Rydberg blockade on a 25-site patch of the kagome lattice, at detuning Δ = 1

25 atoms sit on a triangular grid of spacing 1 (dots are empty):
 .   .   1   2   .   .   .
   .   3   .   4   .   .
 5   6   7   8   9  10  11
  12   .  13   .  14   .
15  16  17  18  19  20  21
   .  22   .  23   .   .
 .   .  24  25   .   .   .
A radius of 2.3 blockades 113 pairs. No such pair may be doubly excited. In units of half the Rabi frequency, H = −Σ σˣᵢ − Δk on the allowed configurations, where k counts excited atoms and Δ = 1. Bound the lowest energy E₀.

Bounds, including those on Hψ/ψ, ⟨k⟩ and the cliques' levels, are rounded outwards (lower ones down, upper ones up). Widths come from the printed bounds.

Keeping the blockade only inside the cliques {1,2,3,4,7,8}, {5,6,12,15,16}, {9,13,19}, {10,11,14,20,21}, {17,18,22,23,24,25} enlarges the space, which can only lower the energy. Each clique is then a superatom whose drive grows as √size, with lowest level −(1 + √(1 + 4×6))/2 = −3, −(1 + √(1 + 4×5))/2 > −2.792 and −(1 + √(1 + 4×3))/2 > −2.303, so E₀ ≥ −2×3 − 2×2.792 − 2.303 = −13.887.

Off-diagonal elements are ≤ 0, so E₀ ≥ min Hψ/ψ for any ψ > 0 (Barta). The N(k) configurations with k excitations leave at most F(k) atoms free to be excited. Take ψ = 0.56ᵏ. Then Hψ/ψ (last column) is lowest for an excited set that leaves the most free:
k | N | such a set | its free atoms | F | −k/0.56 − k − 0.56F ≥
0 | 1 | {} | {1…25} | 25 | −14
1 | 25 | {11} | {1…8,12,13,15…19,22,23,24,25} | 19 | −13.43
2 | 187 | {1,5} | {9,10,11,13,14,17…25} | 14 | −13.42
3 | 502 | {1,9,21} | {5,12,15,16,17,22,23,24,25} | 9 | −13.4
4 | 434 | {1,5,9,21} | {17,22,23,24,25} | 5 | −13.95
5 | 68 | {1,5,9,17,21} | {} | 0 | −13.93
So this ψ gives E₀ ≥ −14.00. From above, ψ = 0.55ᵏ weights the rows by N×0.3025ᵏ ≈ 1, 7.56, 17.1, 13.9, 3.63, 0.172. The unrounded weights give ⟨k⟩ ≥ 2.279, so E₀ ≤ −(1 + 2/0.55)⟨k⟩ ≤ −10.56.

Now let ψ be any function of k. Barta gives E₀ ≥ −13.6 if every ratio r(k) = ψ(k+1)/ψ(k) has F(k)r(k) ≤ 13.6 − k − k/r(k−1). Rounding each down:
  r(0) = 13.6/25 → 0.544
  r(1) = (13.6 − 1 − 1/0.544)/19 → 0.566
  r(2) = (13.6 − 2 − 2/0.566)/14 → 0.576
  r(3) = (13.6 − 3 − 3/0.576)/9 → 0.599
  r(4) = (13.6 − 4 − 4/0.599)/5 → 0.584
and finally 13.6 − 5 − 5/0.584 ≈ 0.038 ≥ 0. This is a tridiagonal eigenproblem with squared off-diagonals (k+1)F(k) = 25, 38, 42, 36, 25. Rayleigh's upper bound replaces F(k) by its mean (k+1)N(k+1)/N(k), giving 25, 2²×187/25 ≈ 29.9, 3²×502/187 ≈ 24.2, 4²×434/502 ≈ 13.8, 5²×68/434 ≈ 3.92.

Or each excited atom brings its own factor:
atoms | neighbours | factor | true occupation ≈
11, 21 | 11: {9,10,14,20,21} | 0.69 | 0.20
1, 24 | 1: {2,3,4,6,7,8} | 0.59 | 0.24
2, 25 | 2: {1,3,4,7,8,9} | 0.59 | 0.19
5, 15 | 5: {3,6,7,12,15,16} | 0.63 | 0.21
10, 20 | 10: {4,8,9,11,14,19,20,21} | 0.52 | 0.07
3, 22 | 3: {1,2,4…8,12,13} | 0.53 | 0.04
4, 23 | 4: {1,2,3,7,8,9,10,13,14} | 0.57 | 0.06
12 | 12: {3,5,6,7,13,15,16,17,22} | 0.47 | 0.06
6, 16 | 6: {1,3,5,7,8,12,13,15,16,17} | 0.53 | 0.04
9, 19 | 9: {2,4,7,8,10,11,13,14,18,19,20} | 0.69 | 0.08
14 | 14: {4,8,9,10,11,13,18,19,20,21,23} | 0.26 | 0.02
7, 17 | 7: {1…6,8,9,12,13,16,17,18} | 0.44 | 0.02
8, 18 | 8: {1,2,3,4,6,7,9,10,13,14,17,18,19} | 0.27 | 0.03
13 | 13: {3,4,6,7,8,9,12,14,16,17,18,19,22,23} | 0.63 | 0.14
Of the 1217 configurations, none is worse than the first of these three:
  {2,5,10,13,25} excited, none free: −5 − 2/0.59 − 2/0.63 − 1/0.52 ≥ −13.488
  {2,5,10,13,24} excited, none free: −5 − 2/0.59 − 2/0.63 − 1/0.52 ≥ −13.488
  {1,5,10,13,24} excited, none free: −5 − 2/0.59 − 2/0.63 − 1/0.52 ≥ −13.488
So E₀ ≥ −13.488, against −14.00 with one factor.

Barta's and Rayleigh's bounds, each optimized separately, with parameters counted after symmetry and widths relative to the 6.0984 that driving provably gains below −5:
  ψ(k), from the two tridiagonal eigenvalues (5 parameters): [−13.5946, −10.6438], 48%
  a factor per excited atom (14 parameters): [−13.4545, −10.9910], 40%
  × a function of k (18 parameters): [−12.4249, −11.0166], 23%
  × a factor per free atom (32 parameters, 0.1 s): [−11.4655, −11.0904], 6.2%
  × pair factors at distance 2 in the blockade graph (95 parameters, 0.7 s): [−11.2613, −11.0947], 2.7%
  eigenvector (all 1217 configurations): [−11.0985, −11.0984]

Eigenvectors also give E₀ ≥ −10.4774 at Δ = 0.75 and −11.7751 at 1.25. By concavity in Δ, the ground state's ⟨k⟩ lies between 4(11.0984 − 10.4774) = 2.484 and 4(11.7751 − 11.0984) = 2.7068.